Two-electron density-matrix bounds for plumbane (PbH₄), (8e, 8o)

The model geometry is Td, with these bond lengths in Å: each Pb–H 1.76. H is the Coulomb Hamiltonian of 8 electrons in the 8 natural orbitals of a ¹A₁ CASSCF/def2-SVP (core potential on Pb) solution, with 9 inner orbitals (4 a₁, 1 a₂, 2 b₁, 2 b₂) kept full. This finite model is defined by its integrals in double precision, and its lower bounds say nothing about the continuum.

Orbitals (C2v labels; main atomic weights):
1 (a₁): σ(Pb–H); Pb 6s 61%, H 1s 37%
2 (a₁): σ(Pb–H); H 1s 58%, Pb 6p 40%
3 (b₁): σ(Pb–H1, Pb–H2); H1/H2 1s 58%, Pb 6p 40%
4 (b₂): σ(Pb–H3, Pb–H4); H3/H4 1s 58%, Pb 6p 40%
5 (a₁): σ*(Pb–H); H 1s 59%, Pb 6s 38%
6 (a₁): σ*(Pb–H); Pb 6p 55%, H 1s 40%
7 (b₁): σ*(Pb–H1, Pb–H2); Pb 6p 55%, H1/H2 1s 40%
8 (b₂): σ*(Pb–H3, Pb–H4); Pb 6p 55%, H3/H4 1s 40%

The determinant Φ with occupations |22220000⟩ lies at −194.0643 hartree. E is H's lowest singlet eigenvalue, in millihartree (mEh) from there, and −E will be called the correlation energy. How closely does each positivity condition bound E, and what does it forbid?

Energy bounds are rounded outwards (lower ones down, upper ones up). The gaps and percentages that follow come from the printed numbers, and are rounded down where marked ≥.

⟨H⟩ is linear in the one- and two-electron density matrices (the moments), so its minimum under conditions that every state obeys is a lower bound, here certified in interval arithmetic. The minimizing moments are called the optimum. With annihilators a, occupations n = a†a and their total N, ⟨B†B⟩ ≥ 0 for any linear combination B of monomials aa (D), a†a† (Q) or a†a (G). For aaa (T1) or a†aa (T2), the three-electron terms cancel in ⟨B†B + BB†⟩ ≥ 0. The moments are spin-invariant, and obey the sum rules ⟨X(N − 8)⟩ = ⟨XS_z⟩ = 0 for X = 1 or a†a. So the 8 electrons form 10 singlet and 18 triplet pairs, as do the 8 holes. The 352 distinct moments fill blocks of these sizes.
operators | A₁ | A₂ | B₁ | B₂
D, Q, spin 0 | 16 | 4 | 8 | 8
D, Q, spin 1 | 8 | 4 | 8 | 8
G, spin 0 | 24 | 8 | 16 | 16
G, spin 1 | 24 | 8 | 16 | 16
T1, spin 1/2 | 52 | 32 | 42 | 42
T1, spin 3/2 | 12 | 16 | 14 | 14
T2, spin 1/2 | 160 | 96 | 128 | 128
T2, spin 3/2 | 64 | 48 | 56 | 56

H couples Φ by V = 80 mEh to a function with occupations |21121010⟩ that lies Δ = 1187 above it, so those two alone reach about Δ/2 − √(V² + Δ²/4) = −5.4. Full CI (492 ¹A₁ functions) gives a state Ψ with the leading weights |22220000⟩ 0.937, |21121010⟩ 0.0064, |21211001⟩ 0.0064, |22202000⟩ 0.0038, |22022000⟩ 0.0038, |20222000⟩ 0.0038 and occupations 1.986, 1.962, 1.962, 1.962, 0.054, 0.025, 0.025, 0.025. Ψ proves E ≤ −68.1376 and is numerically exact, so a lower bound's gap to that is its own slack. Among cheaper upper bounds, CISD (51 functions) gives −64.9, CISDT (159 functions) gives −65.5 and CISDTQ (333 functions) gives −68.086.

In the ladder, Pauli caps each spin orbital at one electron. An eigenvalue is the least value of a condition's mean square over B with coefficients of norm 1, and the last column has those below −10⁻⁵ of the next two conditions, at each optimum.
conditions | E ≥ | gap | gap over −E | seconds | eigenvalues
D | −2021 | 1952.8624 | 2866% | 0.06 | Q −1.4, G −3.2
D+Pauli | −1528 | 1459.8624 | 2143% | 0.1 | Q −0.96, G −1.9
DQ | −130.2 | 62.0624 | 91% | 0.1 | G −0.26, T1 −0.070
DG | −80.58 | 12.4424 | 18% | 0.2 | Q −0.026, T1 −0.021
DQG | −76.72 | 8.5824 | 13% | 0.2 | T1 −0.0093, T2 −0.015
DQG+T1 | −69.830 | 1.6924 | 2.5% | 0.4 | T2 −0.0014
DQG+T2 | −68.2063 | 0.0687 | 0.10% | 1.5 | T1 −0.00002
DQG+T1+T2 | −68.2053 | 0.0677 | 0.099% | 2.3 | –

D alone lets orbital 1 [σ(Pb–H)] hold 3.75 electrons, and Pauli closes 25% of the D gap.

The D+Pauli optimum violates Q, for example on orbital 1 [σ(Pb–H)]. For B = a†₁↑a†₁↓, B†B = (1−n₁↑)(1−n₁↓) = 1 − n₁↑ − n₁↓ + n₁↑n₁↓ has the mean 0.002 in Ψ, but −0.912 in that optimum. In all, Q closes 96% of the D+Pauli gap. Imposing this inequality alone gives E ≥ −1523, or 0.4% of the gain from Q.

The DQ optimum violates G, for example on orbitals 2 [σ(Pb–H)] and 3 [σ(Pb–H1, Pb–H2)]. Take B₁ = a†₂↑a₃↓ and B₂ = a†₃↑a₂↓.
rounded mean of | Ψ | DQ
B₁†B₁ = (1−n₂↑)n₃↓ = n₃↓ − n₂↑n₃↓ | 0.014 | −0.005
B₂†B₂ = n₂↓(1−n₃↑) = n₂↓ − n₂↓n₃↑ | 0.014 | −0.005
B₁†B₂ = a†₃↓a₂↑a†₃↑a₂↓ = −a†₃↑a†₃↓a₂↓a₂↑ | −0.007 | −0.014
The last column's −0.005 for B₁ is already impossible, and the cross term makes it worse. For B = B₁ + B₂, ⟨B†B⟩ = −0.005 − 0.005 − 2×0.014 = −0.038, against 0.014 in Ψ. In all, G closes 86% of the DQ gap. Imposing this 2×2 block alone gives E ≥ −128.2, or 3.7% of the gain from G. All of G on these 2 orbitals gives E ≥ −125.3, or 9.2% of that gain.

The DG optimum violates Q, for example on orbitals 1 [σ(Pb–H)], 3 [σ(Pb–H1, Pb–H2)], 6 [σ*(Pb–H)] and 7 [σ*(Pb–H1, Pb–H2)]. Take B₁ = a†₇↑a†₇↓, B₂ = a†₆↑a†₆↓, B₃ = a†₃↑a†₃↓ and B₄ = a†₁↑a†₁↓.
rounded mean of | Ψ | DG
B₁†B₁ = (1−n₇↑)(1−n₇↓) = 1 − n₇↑ − n₇↓ + n₇↑n₇↓ | 0.9804 | 0.9792
B₂†B₂ = (1−n₆↑)(1−n₆↓) = 1 − n₆↑ − n₆↓ + n₆↑n₆↓ | 0.9784 | 0.9765
B₃†B₃ = (1−n₃↑)(1−n₃↓) = 1 − n₃↑ − n₃↓ + n₃↑n₃↓ | 0.0121 | 0.0129
B₄†B₄ = (1−n₁↑)(1−n₁↓) = 1 − n₁↑ − n₁↓ + n₁↑n₁↓ | 0.0017 | 0.0107
B₁†B₂ = a₇↓a₇↑a†₆↑a†₆↓ = a†₆↑a†₆↓a₇↓a₇↑ | 0.0031 | 0.0091
B₁†B₃ = a₇↓a₇↑a†₃↑a†₃↓ = a†₃↑a†₃↓a₇↓a₇↑ | −0.0619 | −0.0691
B₁†B₄ = a₇↓a₇↑a†₁↑a†₁↓ = a†₁↑a†₁↓a₇↓a₇↑ | −0.0174 | −0.0628
B₂†B₃ = a₆↓a₆↑a†₃↑a†₃↓ = a†₃↑a†₃↓a₆↓a₆↑ | −0.0282 | −0.0396
B₂†B₄ = a₆↓a₆↑a†₁↑a†₁↓ = a†₁↑a†₁↓a₆↓a₆↑ | −0.0174 | −0.0628
B₃†B₄ = a₃↓a₃↑a†₁↑a†₁↓ = a†₁↑a†₁↓a₃↓a₃↑ | 0.0033 | −0.0012
For B = B₁ + B₂ + 6B₃ + 7B₄, the last column gives ⟨B†B⟩ = 0.9792 + 0.9765 + 36×0.0129 + 49×0.0107 + 2×0.0091 − 12×0.0691 − 14×0.0628 − 12×0.0396 − 14×0.0628 − 84×0.0012 = −0.2010, against 1.1927 in Ψ. In all, Q closes 31% of the DG gap. Imposing this 4×4 block alone gives E ≥ −80.52, or 1.6% of the gain from Q. All of Q on these 4 orbitals gives E ≥ −80.49, or 2.3% of that gain.

The DQG optimum violates T1, for example on orbitals 1, 2 [σ(Pb–H)], 3 [σ(Pb–H1, Pb–H2)], 6 [σ*(Pb–H)] and 7 [σ*(Pb–H1, Pb–H2)]. Take B₁ = a₃↓a₂↑a₁↑ and B₂ = a₇↑a₆↓a₁↑ (braces are anticommutators).
rounded mean of | Ψ | DQG
{B₁†, B₁} = n₁↑n₂↑n₃↓ + (1−n₁↑)(1−n₂↑)(1−n₃↓) = 1 − n₁↑ − n₂↑ − n₃↓ + n₁↑n₂↑ + n₁↑n₃↓ + n₂↑n₃↓ | 0.9620 | 0.9724
{B₂†, B₂} = n₁↑n₆↓n₇↑ + (1−n₁↑)(1−n₆↓)(1−n₇↑) | 0.0066 | 0.0005
{B₁†, B₂} = [n₁↑ + (1−n₁↑)]a†₂↑a†₃↓a₇↑a₆↓ = a†₂↑a†₃↓a₇↑a₆↓ | 0.0334 | 0.0484
In the last column the cross term's size exceeds the Cauchy–Schwarz limit √(0.9724×0.0005) = 0.0220. For B = B₁ − 13B₂, ⟨B†B + BB†⟩ = 0.9724 + 169×0.0005 − 26×0.0484 = −0.2015, against 1.2090 in Ψ. In all, T1 closes 80% of the DQG gap. Imposing this 2×2 block alone gains next to nothing. All of T1 on these 5 orbitals gives E ≥ −76.39, or 4.8% of the gain from T1.

The DQG optimum violates T2, for example on orbitals 1, 2 [σ(Pb–H)] and 5, 6 [σ*(Pb–H)]. Take B₁ = a†₆↓a₂↑a₁↑ and B₂ = a†₁↓a₅↑a₁↑.
rounded mean of | Ψ | DQG
{B₁†, B₁} = n₁↑n₂↑(1−n₆↓) + (1−n₁↑)(1−n₂↑)n₆↓ = n₆↓ + n₁↑n₂↑ − n₁↑n₆↓ − n₂↑n₆↓ | 0.9673 | 0.9814
{B₂†, B₂} = n₁↑(1−n₁↓)n₅↑ + (1−n₁↑)n₁↓(1−n₅↑) | 0.0048 | −0.0004
{B₁†, B₂} = [n₁↑ + (1−n₁↑)]a†₁↓a†₂↑a₆↓a₅↑ = a†₁↓a†₂↑a₆↓a₅↑ | 0.0258 | 0.0366
The last column's −0.0004 for B₂ is already impossible, and the cross term makes it worse. For B = B₁ − 16B₂, ⟨B†B + BB†⟩ = 0.9814 − 256×0.0004 − 32×0.0366 = −0.2922, against 1.3705 in Ψ. In all, T2 closes 99.2% of the DQG gap. Imposing this 2×2 block alone gives E ≥ −76.68, or 0.5% of the gain from T2. All of T2 on these 4 orbitals gives E ≥ −76.19, or 6.2% of that gain.

The DQG+T1 optimum violates T2, for example on orbitals 2 [σ(Pb–H)], 3 [σ(Pb–H1, Pb–H2)], 5, 6 [σ*(Pb–H)], 7 [σ*(Pb–H1, Pb–H2)] and 8 [σ*(Pb–H3, Pb–H4)]. Take B₁ = a†₇↓a₃↑a₂↑, B₂ = a†₅↓a₆↑a₅↑, B₃ = a†₇↓a₇↑a₆↑ and B₄ = a†₈↓a₈↑a₆↑, with {B₁†, B₂} = {B₁†, B₄} = 0.
rounded mean of | Ψ | DQG+T1
{B₁†, B₁} = n₂↑n₃↑(1−n₇↓) + (1−n₂↑)(1−n₃↑)n₇↓ = n₇↓ + n₂↑n₃↑ − n₂↑n₇↓ − n₃↑n₇↓ | 0.960815 | 0.961753
{B₂†, B₂} = n₅↑(1−n₅↓)n₆↑ + (1−n₅↑)n₅↓(1−n₆↑) | 0.009733 | 0.008384
{B₃†, B₃} = n₆↑n₇↑(1−n₇↓) + (1−n₆↑)(1−n₇↑)n₇↓ | 0.005045 | 0.004558
{B₄†, B₄} = n₆↑n₈↑(1−n₈↓) + (1−n₆↑)(1−n₈↑)n₈↓ | 0.005045 | 0.004558
{B₁†, B₃} = [(1−n₇↓) + n₇↓]a†₂↑a†₃↑a₇↑a₆↑ = a†₂↑a†₃↑a₇↑a₆↑ | 0.006456 | 0.009719
{B₂†, B₃} = −[n₆↑ + (1−n₆↑)]a†₅↑a†₇↓a₇↑a₅↓ = −a†₅↑a†₇↓a₇↑a₅↓ | 0.004783 | 0.004333
{B₂†, B₄} = −[n₆↑ + (1−n₆↑)]a†₅↑a†₈↓a₈↑a₅↓ = −a†₅↑a†₈↓a₈↑a₅↓ | 0.004783 | 0.004333
{B₃†, B₄} = [n₆↑ + (1−n₆↑)]a†₇↑a†₈↓a₈↑a₇↓ = a†₇↑a†₈↓a₈↑a₇↓ | −0.000022 | −0.000058
For B = B₁ + 69B₂ − 68B₃ − 66B₄, the last column gives ⟨B†B + BB†⟩ = 0.961753 + 4761×0.008384 + 4624×0.004558 + 4356×0.004558 − 136×0.009719 − 9384×0.004333 − 9108×0.004333 − 8976×0.000058 = −0.159411, against 3.081004 in Ψ. In all, T2 closes 96% of the DQG+T1 gap. Imposing this 4×4 block alone gains next to nothing. All of T2 on these 6 orbitals gives E ≥ −69.783, or 2.9% of the gain from T2.

The optima's moments, here and above, are uncertified. In this selection, n with no arrow counts both spins, and S is an orbital's spin.
rounded mean of | Ψ | DQG+T1+T2 | DQG+T1 | DQG | DQ
n₁ | 1.986 | 1.986 | 1.985 | 1.973 | 1.956
n₂, n₃, n₄ | 1.962 | 1.962 | 1.961 | 1.962 | 1.957
n₅ | 0.054 | 0.054 | 0.056 | 0.052 | 0.045
n₆, n₇, n₈ | 0.025 | 0.025 | 0.026 | 0.030 | 0.043
a†₇↑a†₇↓a₃↓a₃↑ | −0.062 | −0.062 | −0.065 | −0.070 | −0.126
a†₅↑a†₅↓a₂↓a₂↑ | −0.061 | −0.061 | −0.063 | −0.072 | −0.077
a†₆↑a†₆↓a₂↓a₂↑ | −0.035 | −0.035 | −0.038 | −0.036 | −0.063
S₂·S₃ | −0.008 | −0.008 | −0.007 | −0.007 | −0.008
S₅·S₆ | −0.007 | −0.007 | −0.007 | −0.006 | −0.002

So −68.2053 ≤ E ≤ −68.1376. CISD provably holds at least 64.9/76.72 ≥ 84.5% of the correlation energy by DQG, and 64.9/68.2053 ≥ 95.1% by DQG+T1+T2.